Spectral gap of a quantum graph with 14 vertices and 17 wires

The wires are CE, DF, GJ, HI of length 1; BD, BK, CD, EF, EJ, GL, IN of length 2; AB, AC, AI, EG, FH, HM of length 3. The Hamiltonian is −d²/dx², with ψ continuous and outgoing slopes that add up to zero at each vertex, so λ₁ = 0. Bound the gap λ₂. Then enclose the next levels.

Bounds are rounded outwards (lower ones down, upper ones up). Percentages and ratios come from the printed bounds.

Cutting BK, GL, HM or IN disconnects the graph, so rearrangement compares it only with an interval of the same length 36 (Nicaise): λ₂ ≥ π²/1296 ≥ 0.00761.

From above, take ψ linear on each wire, with A = −2, B = −1, C = 3, D = 1, E = 5, F = 1, G = 10, H = −7, I = −7, J = 9, K = −1, L = 11, M = −10, N = −8.

wire | ℓ | ∫ψ′² | ∫ψ | ∫ψ²
AB | 3 | 1/3 | −9/2 | 7
AC | 3 | 25/3 | 3/2 | 7
AI | 3 | 25/3 | −27/2 | 67
BD | 2 | 2 | 0 | 2/3
BK | 2 | 0 | −2 | 2
CD | 2 | 2 | 4 | 26/3
CE | 1 | 4 | 4 | 49/3
DF | 1 | 0 | 1 | 1
EF | 2 | 8 | 6 | 62/3
EG | 3 | 25/3 | 45/2 | 175
EJ | 2 | 8 | 14 | 302/3
FH | 3 | 64/3 | −9 | 43
GJ | 1 | 1 | 19/2 | 271/3
GL | 2 | 1/2 | 21 | 662/3
HI | 1 | 0 | −7 | 49
HM | 3 | 3 | −51/2 | 219
IN | 2 | 1/2 | −15 | 338/3
all | 36 | 227/3 | 7 | 3422/3

With its mean removed, λ₂ ≤ (227/3)/(3422/3 − 7²/36) = 2724/41015 ≤ 0.06642.

On all such functions, ∫ψ′² − 0.063∫ψ² has the diagonal (0.811, 1.186, 1.707, 1.895, 2.165, 1.707, 1.707, 1.520, 1.707, 1.437, 0.458, 0.458, 0.2703, 0.458) and the off-diagonals −1.0105 for ℓ = 1, −0.521 for ℓ = 2 and −0.3648 for ℓ = 3. Of its pivots 0.811, 1.02, 1.52, 1.39, 1.38, 0.490, 1.52, 1.23, 0.194, −2.51, 0.532, 0.185, 0.124, 0.037, one is negative, so these functions' gap exceeds 0.063. The rest of a general ψ vanishes at the vertices, adds its energy without a cross term, and costs at least π²/9. By Cauchy–Schwarz, 1/λ₂ ≤ 1/0.063 + 9/π², so λ₂ ≥ 0.05957. Dividing the wires into equal elements, the same two arguments give:

length | nodes | lower | upper | width/upper | time
1 | 33 | 0.06347 | 0.06389 | 0.66% | 2 ms
1/2 | 69 | 0.06352 | 0.06364 | 0.19% | 4 ms
1/4 | 141 | 0.063543 | 0.063569 | 0.041% | 10 ms
1/8 | 285 | 0.0635464 | 0.0635530 | 0.010% | 60 ms

On a wire of length ℓ, a solution of energy k² is fixed by its end values, which allows an exact count. The number of levels below k² is Σ⌊kℓ/π⌋ plus the number of negative Gaussian pivots of the vertex matrix with diagonal Σ cot kℓ and off-diagonals −1/sin kℓ.

Here every kℓ is below π, so only the pivots count.

k | pivots, A to N | count
0.25208 | 3.18, 4.02, 5.98, 5.47, 5.40, 1.85, 5.94, 4.77, 0.340, −28.2, 1.94, 0.674, 0.456, 0.00023 | 1
0.25209 | 3.18, 4.02, 5.98, 5.47, 5.40, 1.85, 5.94, 4.77, 0.339, −28.2, 1.94, 0.674, 0.456, −0.00012 | 2

The count alone gives 0.0635443 ≤ λ₂ ≤ 0.0635494, and its lower bound is 8.4 times the first one. The elements' best lower bound is sharper, so in all 0.0635464 ≤ λ₂ ≤ 0.0635494.

The same count encloses the next levels, here beside Friedlander's lower bound (nπ/72)² and the levels ((n − 1)π/36)² of an interval, which are no bound in general.

n | Friedlander | interval | lower | upper
3 | 0.0171 | 0.0305 | 0.1078 | 0.1079
4 | 0.0304 | 0.0685 | 0.2321 | 0.2322
5 | 0.0475 | 0.122 | 0.2741 | 0.2742
6 | 0.0685 | 0.190 | 0.3403 | 0.3404
7 | 0.0932 | 0.274 | 0.5478 | 0.5479
8 | 0.121 | 0.373 | 0.6668 | 0.6670
9 | 0.154 | 0.487 | 0.8087 | 0.8088
10 | 0.190 | 0.617 | 0.9569 | 0.9570
11 | 0.230 | 0.762 | 1.096 | 1.097
12 | 0.274 | 0.921 | 1.098 | 1.099